# A lower bound from separate bonds, with squares for the couplings between them: the π electrons of vinyl acetate with its C2–O3 bond stretched to 2.90 Å

Vinyl acetate (C₄H₆O₂, SMILES C=COC(C)=O, with its heavy atoms numbered from the left), with its C2–O3 bond stretched from 1.38 to 2.90 Å. Bond lengths in Å: C1–C2 1.32; C4–O6 1.20. We keep 6 electrons in 5 atom-centred combinations of RHF/6-31G orbitals, and freeze the other 40. They are 1 = p(C1), 2 = p(C2), 3 = p(O3), 4 = p(C4), 5 = p(O6). Only the Coulomb integrals (pp|qq) are kept, and the mean field of the others is included in h. Off-diagonal elements of h that are smaller than 20 millihartree are dropped.

H = Σ h_pq E_pq + ½ Σ (pq|rs) (E_pq E_rs − δ_qr E_ps), where E_pq = a†_p↑ a_q↑ + a†_p↓ a_q↓. It is defined by these rounded integrals, in millihartree, with h_pq = h_qp and (pq|rs) = (qp|rs) = (rs|pq). Any others are zero.
h11 = −1272, h22 = −1480, h33 = −1958, h44 = −1619, h55 = −1766, h12 = −148, h34 = −136, h35 = 23, h45 = −183
(11|11) = 620, (11|22) = 330, (11|33) = 137, (11|44) = 107, (11|55) = 104, (22|22) = 626, (22|33) = 178, (22|44) = 138, (22|55) = 139, (33|33) = 785, (33|44) = 342, (33|55) = 224, (44|44) = 653, (44|55) = 371, (55|55) = 805

Proved bounds are rounded outwards, the gaps between them come from the printed numbers, and a number after “at most” is rounded up. Means, estimates and other approximate numbers below are rounded one at a time, so a list of them can miss its exact total in the last digit, and one that shows as zero may just be small. The bounds and gains that are used to compare choices come from unrounded coefficients, so a proof with rounded ones can differ from them. Choices that are combined are tuned again together, so their gains do not simply add.

The aim is to bound the lowest energy E of 6 electrons from below, while solving nothing larger than two orbitals. Write E12 for E_pq with p = 1 and q = 2, n1 = E11, T12 = E12 + E21, d1 = n1 (n1 − 1)/2 for double occupation, and |X|² = X†X.

## Choosing the fragments

Keep together pairs of orbitals that form bonds in the Hartree–Fock state, and give each fragment the number of electrons that it has there, rounded:
A: orbitals 1 and 2, joined by h12 = −148, with two electrons
B: orbital 3, with two electrons
C: orbitals 4 and 5, joined by h45 = −183, with two electrons
Solving each bond in the mean field of the rest gives occupations near m = (0.9, 1.1, 2, 0.7, 1.3). The potential that these put on each orbital from the other fragments is (484.1, 633.3, 849.7, 932.1, 694.5). Measure each fragment's excess of electrons Q, and each bond's dipole D, from them:
QA = n1 + n2 − 2, QB = n3 − 2, QC = n4 + n5 − 2
DA = (n1 − n2)/2 + 0.1, DC = (n4 − n5)/2 + 0.3

Then, with the mean field's double counting as the constant,
H = −2193.52 + HA + HB + HC + W − 136 T34 + 23 T35
HA = −787.9 n1 − 846.7 n2 + 620 d1 + 626 d2 + 330 n1 n2 − 148 T12
HB = −1108.3 n3 + 785 d3
HC = −686.9 n4 − 1071.5 n5 + 653 d4 + 805 d5 + 371 n4 n5 − 183 T45
W = 157.5 QA QB + 122 QA QC + QA DC + 283 QB QC − 41 QB DA + 118 QB DC − 33 QC DA + 4 DA DC

## A trial state

Each bond's lowest singlet comes from a 3 × 3 matrix. With the electrons created in the order of their orbitals, up before down, the fragments' states are close to
φA = 28|20⟩ + 50|↑↓⟩ − 50|↓↑⟩ + 35|02⟩, with ⟨HA⟩ ≈ −1490.2 and ⟨DA²⟩ ≈ 0.28
φB = |2⟩, with ⟨HB⟩ ≈ −1431.6
φC = 17|20⟩ + 45|↑↓⟩ − 45|↓↑⟩ + 50|02⟩, with ⟨HC⟩ ≈ −1663.9 and ⟨DC²⟩ ≈ 0.30
From the unrounded means, their product Φ has an energy of about −6779.2. Mixing in a little of what the couplings do to it, in amounts that are tuned numerically with the whole of H, gives
ψ = (1 + 0.3 E43 − 0.12 E53) Φ
and summing exactly over its determinants shows that E ≤ −6857.0.

## A first bound

Each T lies between −2 and 2, so the hops between fragments contribute at least −318. W has only cross terms, and since 2xy ≥ −x² − y², it becomes a sum of squares once enough of each Q² and D² is added. What is added is subtracted from that fragment's Hamiltonian. The amounts are tuned numerically. A Q² costs nothing so long as the fragment still prefers its own number of electrons, but a D² costs its mean value, so the tuning keeps those small.

Completing squares exactly, with the last Q eliminated, confirms that
W + 99 QA² + 389 QB² + 210 QC² + 7 DA² + 17 DC² ≥ 0.
Subtract from each fragment's Hamiltonian all the terms that were added for it to complete squares, and also μQ, with μ = 69, which changes nothing as the Q add up to zero. Its lowest levels with each number of electrons, rounded down, are then these.

| fragment | 0 | 1 | 2 | 3 | 4 |
| --- | --- | --- | --- | --- | --- |
| A | −258.1 | −999.9 | −1492.2 | −1489.0 | −1237.3 |
| B | −1418.0 | −1428.3 | −1431.6 | none | none |
| C | −703.6 | −1287.8 | −1669.3 | −1665.6 | −1554.4 |

Adding the lowest of each gives E ≥ −2193.52 − 318 − 1492.2 − 1431.6 − 1669.3 = −7104.62.

The lower bound is at most 247.7 below the upper bound. Evaluating each nonnegative part in ψ shows where that slack lies.

| part | slack |
| --- | --- |
| the bound on the hops | 190.0 |
| the quadratic form | 54.9 |
| fragment A, above its lowest level | 0.0 |
| fragment B, above its lowest level | 0.5 |
| fragment C, above its lowest level | 2.1 |
| rounding of the total and of the rows above | 0.2 |

## What to improve

The couplings lower the energy from Φ to ψ by only about 77.8, as they act at second order, while this bound pays for them at first order. The cure is to use squares whose large part gives zero on Φ.

For the hops, it may help to use each bond's bonding and antibonding orbitals, which are nearly full and nearly empty unless the bond is stretched. Name them after the bond, with a star for antibonding. Before normalizing, simple ones are
A = (1, 1) and A* = (1, −1) on orbitals 1 and 2, with ⟨nA*⟩ ≈ 0.10 in φA
C = (3, 4) and C* = (4, −3) on orbitals 4 and 5, with ⟨nC*⟩ ≈ 0.06 in φC
Between the normalized orbitals, the hops are
−63.2 T(3, C) − 122.6 T(3, C*)

With the best coefficients, better squares would gain this much (computed, not proved).

| better squares for | gain |
| --- | --- |
| the hops as they stand | 193.1 |
| the hops in terms of bonding and antibonding orbitals | 193.2 |
| the dipoles | 6.6 |

Combined with the dipoles, the two ways of treating the hops would gain about 225.5 and 220.7 in all, when tuned together. Treat the hops as they stand and the dipoles.

Besides rounding, two things can make a proof fall short: its tuning leaves safety margins, and it doesn't split a coupling between two fragments if either unrounded part would be under a fifth of it.

## Squares for the charge transfer

Let [Q > 0] and [Q < 0] project on too many and too few electrons in the fragment of orbital p. Removing an electron from p either starts from Q > 0 or ends at Q < 0, so, summing over spin,
|α a_p [Q > 0] + τ a_q|²/α + |α′ a_p† [Q < 0] − τ a_q†|²/α′ = τ T_pq + α n_p [Q > 0] + (τ²/α) n_q + α′ (2 − n_p) [Q < 0] + (τ²/α′)(2 − n_q).
The terms with α and α′ act only on ionized fragments, whose levels have room to come down. A hop's coefficient can be split into a part τ for each of its ends, to use the room in both fragments. With tuned values, and rounding up,
−136 T34 + 272(2 − n3) [QB < 0] + 68(2 − n4) ≥ 0
23 T35 + 28.3(2 − n3) [QB < 0] + 18.7(2 − n5) ≥ 0

## Squares for the dispersion

Give half of each product of two dipoles to each of its bonds. The terms of W with a dipole are then Σ D V, where the fields are
VA = −41 QB − 33 QC + 2 DC
VC = QA + 118 QB + 2 DA
D doesn't vanish on a bond's state φ, but the anti-Hermitian current E_pq − E_qp excites φ in nearly the same way. So R = D + y (E_pq − E_qp) nearly annihilates it, when y minimizes the length of Rφ:
RA = DA − 0.31(E12 − E21), with ⟨|RA|²⟩ ≈ 0.002 in φA
RC = DC − 0.33(E45 − E54), with ⟨|RC|²⟩ ≈ 0.015 in φC
The current drops out of the cross term of the square w |R + V/2w|² = w |R|² + D V + V²/4w, because it commutes with V. That replaces D V by −V²/4w, a polarization energy, and subtracts w |R|² from the bond's Hamiltonian. So w can grow until that brings one of the bond's other levels down to φ. Tuning all the coefficients together gives w = 107 for A and w = 171 for C. What is left of W is its terms with two Q, which we call W′.

## The improved bound

Completing squares exactly, with the last Q eliminated, confirms that
W′ − VA²/428 − VC²/684 + 2 QA² + 181 QB² + 124 QC² + DA² + DC² ≥ 0.
Subtract from each fragment's Hamiltonian all the terms that were added for it to complete squares, and also μQ, with μ = 162, which changes nothing as the Q add up to zero. Its lowest levels with each number of electrons, rounded down, are then these.

| fragment | 0 | 1 | 2 | 3 | 4 |
| --- | --- | --- | --- | --- | --- |
| A | 314.9 | −812.0 | −1490.8 | −1487.2 | −1036.3 |
| B | −1000.6 | −1427.6 | −1431.6 | none | none |
| C | −360.9 | −1256.6 | −1773.6 | −1728.0 | −1410.3 |

Adding the lowest of each gives E ≥ −2193.52 − 1490.8 − 1431.6 − 1773.6 = −6889.52.

The lower bound is at most 32.6 below the upper bound. Evaluating each nonnegative part in ψ shows where that slack lies.

| part | slack |
| --- | --- |
| the squares for T34 | 11.6 |
| the squares for T35 | 2.9 |
| the square with RA | 0.3 |
| the square with RC | 3.6 |
| the quadratic form | 0.8 |
| fragment A, above its lowest level | 0.1 |
| fragment B, above its lowest level | 0.6 |
| fragment C, above its lowest level | 12.4 |
| rounding of the total and of the rows above | 0.3 |

With the best coefficients, and T34 split between its two fragments, the tuning had reached a bound of about −6878.7 (computed, not proved).

## Result

So, rounding outwards, −6889.6 ≤ E ≤ −6857.0 is proved for this Hamiltonian. The window is 32.6 millihartree wide. Diagonalizing in floating point gives E ≈ −6862.2, which isn't part of the proof.

# The same method for two C–H σ bonds of ethanethiol with its C1–H4, C1–H5 and C1–H6 bonds stretched to 1.65 Å

Ethanethiol (C₂H₆S, SMILES CCS, with its heavy atoms numbered from the left), with its C1–H4, C1–H5 and C1–H6 bonds stretched from 1.09 to 1.65 Å. We keep 4 electrons in 4 atom-centred combinations of RHF/def2-SVP orbitals, and freeze the other 30. They are 1 = sp(C1→H6), 2 = s(H6), 3 = sp(C1→H5), 4 = s(H5). Only the Coulomb integrals (pp|qq) and the larger exchange integrals (pq|pq) are kept, and the mean field of the others is included in h.

H = Σ h_pq E_pq + ½ Σ (pq|rs) (E_pq E_rs − δ_qr E_ps), where E_pq = a†_p↑ a_q↑ + a†_p↓ a_q↓. It is defined by these rounded integrals, in units of 10 millihartree, with h_pq = h_qp and (pq|rs) = (qp|rs) = (rs|pq). Any others are zero.
h11 = −169, h22 = −132, h33 = −169, h44 = −132, h12 = −18, h13 = −7, h14 = −2, h23 = −2, h24 = −2, h34 = −18
(11|11) = 70, (11|22) = 37, (11|33) = 56, (11|44) = 28, (22|22) = 69, (22|33) = 28, (22|44) = 19, (33|33) = 70, (33|44) = 37, (44|44) = 68
(13|13) = 5

The aim is to bound the lowest energy E of 4 electrons from below, while solving nothing larger than two orbitals.

An exchange integral K = (pq|pq) contributes −½ K n_p n_q − 2K S_p·S_q + K P_pq to H, where S_p is the spin in orbital p and P_pq = (E_pq² + E_qp²)/2 moves a pair. Between fragments, count its first term as part of the Coulomb repulsion.

## Choosing the fragments

Keep together pairs of orbitals that form bonds in the Hartree–Fock state, and give each fragment the number of electrons that it has there, rounded:
A: orbitals 1 and 2, joined by h12 = −18, with two electrons
B: orbitals 3 and 4, joined by h34 = −18, with two electrons
Solving each bond in the mean field of the rest gives occupations near m = (1, 1, 1, 1). The potential that these put on each orbital from the other fragments is (81.5, 47, 81.5, 47). Measure each fragment's excess of electrons Q, and each bond's dipole D, from them:
QA = n1 + n2 − 2, QB = n3 + n4 − 2
DA = (n1 − n2)/2, DB = (n3 − n4)/2

Then, with the mean field's double counting as the constant,
H = −128.5 + HA + HB + W − 7 T13 − 2 T14 − 2 T23 − 2 T24 − 10 S1·S3 + 5 P13
HA = −87.5 n1 − 85 n2 + 70 d1 + 69 d2 + 37 n1 n2 − 18 T12
HB = −87.5 n3 − 85 n4 + 70 d3 + 68 d4 + 37 n3 n4 − 18 T34
W = 32.125 QA QB + 17.25 QA DB + 17.25 QB DA + 16.5 DA DB

## A trial state

Each bond's lowest singlet comes from a 3 × 3 matrix. With the electrons created in the order of their orbitals, up before down, the fragments' states are close to
φA = 33|20⟩ + 50|↑↓⟩ − 50|↓↑⟩ + 31|02⟩, with ⟨HA⟩ ≈ −158.77 and ⟨DA²⟩ ≈ 0.29
φB = 33|20⟩ + 50|↑↓⟩ − 50|↓↑⟩ + 32|02⟩, with ⟨HB⟩ ≈ −158.91 and ⟨DB²⟩ ≈ 0.30
From the unrounded means, their product Φ has an energy of about −446.17. Mixing in a little of what the couplings do to it, in amounts that are tuned numerically with the whole of H, gives
ψ = (1 − 0.12 DA DB + 0.09 E13 + 0.04 E14 + 0.02 E24 + 0.09 E31 + 0.04 E32 + 0.02 E42) Φ
and summing exactly over its determinants shows that E ≤ −446.98.

## A first bound

Each T lies between −2 and 2, so the hops between fragments contribute at least −26. Each P_pq − 2 S_p·S_q is at least −1, as its two parts act on different occupations, so the exchange contributes at least −5.

Completing squares exactly, with the last Q eliminated, confirms that
W + 33.1 QA² + 33 QB² + 12.7 DA² + 12.7 DB² ≥ 0.
Subtract from each fragment's Hamiltonian all the terms that were added for it to complete squares, and also μQ, with μ = −15, which changes nothing as the Q add up to zero. Its lowest levels with each number of electrons, rounded down, are then these.

| fragment | 0 | 1 | 2 | 3 | 4 |
| --- | --- | --- | --- | --- | --- |
| A | −162.40 | −155.57 | −162.97 | −154.55 | −160.40 |
| B | −162.00 | −155.47 | −163.14 | −154.93 | −161.00 |

Adding the lowest of each gives E ≥ −128.5 − 26 − 5 − 162.97 − 163.14 = −485.61.

The lower bound is at most 38.63 below the upper bound.

| part | slack |
| --- | --- |
| the bound on the hops | 24.82 |
| the bound on the exchange | 5.03 |
| the quadratic form | 7.46 |
| fragment A, above its lowest level | 0.68 |
| fragment B, above its lowest level | 0.63 |
| rounding of the total and of the rows above | 0.01 |

## What to improve

The couplings lower the energy from Φ to ψ by only about 0.81, as they act at second order, while this bound pays for them at first order.

For the hops, it may help to use each bond's bonding and antibonding orbitals, which are nearly full and nearly empty unless the bond is stretched. Before normalizing, simple ones are
A = (1, 1) and A* = (1, −1) on orbitals 1 and 2, with ⟨nA*⟩ ≈ 0.09 in φA
B = (1, 1) and B* = (1, −1) on orbitals 3 and 4, with ⟨nB*⟩ ≈ 0.09 in φB
Between the normalized orbitals, the hops are
−6.5 T(A, B) − 2.5 T(A, B*) − 2.5 T(A*, B) − 2.5 T(A*, B*)

With the best coefficients, better squares would gain this much (computed, not proved).

| better squares for | gain |
| --- | --- |
| the hops as they stand | 7.73 |
| the hops in terms of bonding and antibonding orbitals | 21.39 |
| the exchange | 2.92 |
| the dipoles | 7.79 |

Combined with the exchange and the dipoles, the two ways of treating the hops would gain about 21.34 and 31.45 in all, when tuned together. Treat the hops in terms of bonding and antibonding orbitals, the exchange and the dipoles.

## Squares for the hops that Pauli's principle blocks

A hop τ T between two nearly full orbitals p and q can hardly act. Summing over spin, |α a_p† − τ a_q†|²/α = τ T_pq + α (2 − n_p) + (τ²/α)(2 − n_q), in which both new terms nearly vanish on Φ. Between two nearly empty orbitals, use |α a_p + τ a_q|²/α in the same way. With α tuned, and rounding up,
−6.5 T(A, B) + 6.45(2 − nA) + 6.56(2 − nB) ≥ 0
−2.5 T(A*, B*) + 2.47 nA* + 2.54 nB* ≥ 0

## Squares for the charge transfer

With tuned values, and rounding up,
−T(A, B*) + 1.6 nA [QA > 0] + 0.63 nB* + 4.6(2 − nA) [QA < 0] + 0.22(2 − nB*) ≥ 0
−1.5 T(A, B*) + 7 nB* [QB > 0] + 0.33 nA + 2.5(2 − nB*) [QB < 0] + 0.9(2 − nA) ≥ 0
−1.5 T(A*, B) + 6.8 nA* [QA > 0] + 0.34 nB + 2.5(2 − nA*) [QA < 0] + 0.9(2 − nB) ≥ 0
−T(A*, B) + 1.6 nB [QB > 0] + 0.63 nA* + 4.5(2 − nB) [QB < 0] + 0.23(2 − nA*) ≥ 0

## Squares for the exchange

The spin S_p of one orbital in a bond turns the bond's singlet into its triplet. So does the anti-Hermitian spin current S_pq − S_qp, where S_pq = ½ a_p† σ a_q with σ the Pauli matrices. A combination Y of the two annihilates the singlet if, apart from its sign, the current's coefficient is the covalent amplitude divided by the sum of the ionic ones. Rounding that gives
Y1 = S1 − 0.78(S12 − S21)
Y3 = S3 − 0.77(S34 − S43)

For a spin S_r in another fragment, summing over components, |α Y_p + ½ τ S_r|²/α = τ S_p·S_r + α |Y_p|² + (τ²/4α) S_r², and α can grow until an excited level of p's fragment comes down to its ground state. With tuned values, and rounding up,
−5 S1·S3 + 5.6|Y1|² + 1.12 S3² ≥ 0
−5 S1·S3 + 5.5|Y3|² + 1.14 S1² ≥ 0

Removing a pair from orbital p, with b_p = a_p↓ a_p↑, either starts from Q > 0 in its fragment or ends at Q < −1. With brackets for the projectors on these, and e_p = 1 − n_p + d_p for an empty orbital, the squares |α b_p [Q > 0] + τ b_q|²/α + |α′ b_p† [Q < −1] + τ b_q†|²/α′ give, after rounding up,
3 P13 + 4.73 d1 [QA > 0] + 1.91 d3 + 18 e1 [QA < −1] + 0.5 e3 ≥ 0
2 P13 + 3.3 d3 [QB > 0] + 1.22 d1 + 17 e3 [QB < −1] + 0.24 e1 ≥ 0

## Squares for the dispersion

The terms of W with a dipole are then Σ D V, where the fields are
VA = 17.25 QB + 8.25 DB
VB = 17.25 QA + 8.25 DA
D doesn't vanish on a bond's state φ, but the anti-Hermitian current E_pq − E_qp excites φ in nearly the same way. So R = D + y (E_pq − E_qp) nearly annihilates it, when y minimizes the length of Rφ:
RA = DA − 0.32(E12 − E21), with ⟨|RA|²⟩ ≈ 0.000 in φA
RB = DB − 0.32(E34 − E43), with ⟨|RB|²⟩ ≈ 0.000 in φB
Tuning all the coefficients together gives w = 20.2 for A and w = 20.8 for B.

## The improved bound

Completing squares exactly, with the last Q eliminated, confirms that
W′ − VA²/80.8 − VB²/83.2 + 21.7 QA² + 21.9 QB² + 2.3 DA² + 2.4 DB² ≥ 0.
Subtract from each fragment's Hamiltonian all the terms that were added for it to complete squares, and also μQ, with μ = −13, which changes nothing as the Q add up to zero. Its lowest levels with each number of electrons, rounded down, are then these.

| fragment | 0 | 1 | 2 | 3 | 4 |
| --- | --- | --- | --- | --- | --- |
| A | −160.40 | −161.89 | −162.78 | −162.64 | −148.41 |
| B | −160.46 | −162.12 | −163.02 | −162.69 | −150.03 |

Adding the lowest of each gives E ≥ −128.5 − 162.78 − 163.02 = −454.3.

The lower bound is at most 7.32 below the upper bound.

| part | slack |
| --- | --- |
| the squares for T(A, B) | 1.11 |
| the squares for T(A, B*) | 0.81 |
| the squares for T(A*, B) | 0.85 |
| the squares for T(A*, B*) | 0.45 |
| the squares for S1·S3 | 1.21 |
| the squares for P13 | 0.66 |
| the square with RA | 0.15 |
| the square with RB | 0.13 |
| the quadratic form | 0.93 |
| fragment A, above its lowest level | 0.52 |
| fragment B, above its lowest level | 0.50 |

## Result

So −454.30 ≤ E ≤ −446.98 is proved for this Hamiltonian. The window is 7.32 wide (about 73 millihartree). Diagonalizing in floating point gives E ≈ −447.12, which isn't part of the proof.